The ground-state spin of Cr₆Ni as a ring of 7

Sites 1…6 are Cr³⁺ (s = 3/2); site 7 is Ni²⁺ (s = 1). H = Σ J Sᵢ·Sⱼ over 7 bonds (model values, cm⁻¹):
J = 14 on 1–7, 6–7
J = 12 on 1–2, 2–3, 3–4, 4–5, 5–6
Without diagonalizing, which total spin from 0 to 10 has the least energy E(S)? M is the total Sᶻ.

Bounds are rounded outwards (lower ones down, upper ones up) unless marked “about”. Differences and the percentage come from the printed bounds.

Lieb–Mattis fails on the loop 1–2–3–4–5–6–7–1, with its 7 antiferromagnetic bonds. A best collinear state turns 2, 4, 6 down and frustrates 1–7, for an energy −177 + 2×21 = −135 and |M| = 1.

S(A) sums the spins on the sites A, and a ⊗ b → c gives the sizes of two spins and of their sum. In a coupled state Sᵢ acts as gᵢS(A) (projection theorem), with g = 1 at first. Joining A to B adds the energy K times the product S(A)·S(B), where K = Σ J gᵢgⱼ over the bonds between them:
  S₆ with S₇, 3/2 ⊗ 1 → 1/2: product (0.75 − 3.75 − 2)/2 = −2.5, K = 14, energy −35; g scales by (3.75 − 2.5)/0.75 = 5/3 and −2/3.
  S₅ with S(6,7), 3/2 ⊗ 1/2 → 1: product (2 − 3.75 − 0.75)/2 = −1.25, K = 12×(5/3) = 20, energy −25; g scales by (3.75 − 1.25)/2 = 5/4 and −1/4.
  S₄ with S(5,6,7), 3/2 ⊗ 1 → 1/2: product (0.75 − 3.75 − 2)/2 = −2.5, K = 12×(5/4) = 15, energy −37.5; g scales by (3.75 − 2.5)/0.75 = 5/3 and −2/3.
  S₃ with S(4,5,6,7), 3/2 ⊗ 1/2 → 1: product (2 − 3.75 − 0.75)/2 = −1.25, K = 12×(5/3) = 20, energy −25; g scales by (3.75 − 1.25)/2 = 5/4 and −1/4.
  S₁ with S(3…7), 3/2 ⊗ 1 → 5/2: product (8.75 − 3.75 − 2)/2 = 1.5, K = 14×(1/36) = 7/18, energy 7/12; g scales by (3.75 + 1.5)/8.75 = 3/5 and 2/5.
  S(1,3…7) with S₂, 5/2 ⊗ 3/2 → 1: product (2 − 8.75 − 3.75)/2 = −5.25, K = 12×(3/5) + 12×(1/2) = 13.2, energy −69.3.
So min E ≤ −35 − 2×25 − 37.5 + 7/12 − 69.3 = −11473/60, with S = 1. A matrix-product state certifies E(0) ≤ −215.51. Any sector with a lower bound above that is out.

Split H − 44M into solvable pieces, whose minima add up to a lower bound. M′ is a piece's own M:
  11 S₁·S₂ − 22M′ is least at 3/2 ⊗ 3/2 → 1: 11×(−2.75) − 22×1 = −52.25; likewise S₅·S₆
  13 S₁·S₇ − 20M′ is least at 3/2 ⊗ 1 → 3/2: 13×(−1) − 20×(3/2) = −43; likewise S₆·S₇
  12 S₂·S₃ − 20M′ is least at 3/2 ⊗ 3/2 → 1: 12×(−2.75) − 20×1 = −53; likewise S₄·S₅
  12 S₃·S₄ − 24M′ is least at 3/2 ⊗ 3/2 → 1: 12×(−2.75) − 24×1 = −57
  S₁·S(2,7) − 2M′ is least at 3/2 ⊗ 5/2 → 1: −5.25 − 2×1 = −7.25; likewise S₆·S(5,7)
Bonds in several pieces get their full J: 11 + 1 = 12 on 1–2; 13 + 1 = 14 on 1–7 (and bonds equivalent by symmetry). The pieces' fields total 22 + 20 + 2 = 44 on 1, 2, 5, 6; 24 + 20 = 44 on 3, 4; 2×20 + 2×2 = 44 on 7. The sum is −2×52.25 − 2×43 − 2×53 − 57 − 2×7.25 = −368, so at M = S, E(S) ≥ −368 + 44S. That reaches −215.51 at S ≈ 3.47, and excludes S ≥ 4.

A moment bound minimizes ⟨H⟩ requiring only ⟨O†O⟩ ≥ 0 for spin polynomials O of a given degree (at degree 3, scalars and vectors on connected sites), and that S² acts as S(S+1) in the moments used. Optimality adds two facts about a sector's lowest state: ⟨[H, Sᵢ·Sⱼ×Sₖ]⟩ = 0, and ⟨[O, [H, O]]⟩ ≥ 0 for O = Σ c Sᵢ·Sⱼ. Certified bounds on E(S) (costs are for S = 0), with a dash where one wasn't run:
S | multiplets | degree 1 (12 moments, <0.1 s) ≥ | degree 2 (135, 0.1 s) ≥ | + optimality (135, 0.3 s) ≥ | + degree 3 (360, 0.6 s) ≥ | trial ≤
0 | 90 | −270.69 | −217.31 | −217.18 | −215.84 | −215.51
1 | 244 | −267.20 | −213.41 | −213.04 | −211.62 | −210.30
2 | 330 | −253.69 | −200.70 | – | – | –
3 | 336 | −233.43 | −180.06 | – | – | –
The spins not listed are already excluded.

Degree 1 removes none; degree 2 removes S = 1, 2 and 3. E(0) is enclosed to 0.33 cm⁻¹ (0.15% of 215.51). So the ground state has S = 0, and not the collinear 1. The lowest level of another spin lies between −211.62 + 215.51 = 3.89 and −210.3 + 215.84 = 5.54 cm⁻¹ higher. In H − hM, no higher spin crosses before h = 3.89 cm⁻¹, about 4.2 T at g = 2 (0.9337 cm⁻¹ per tesla).

Uncertified, symmetrized ⟨Sᵢ·Sⱼ⟩ at S = 0 in the last relaxation (trial state in brackets), for one bond of each symmetry class: −3.03 (−3.03) on 1–2, −1.72 (−1.72) on 1–7, −2.45 (−2.44) on 2–3, −3.00 (−3.00) on 3–4.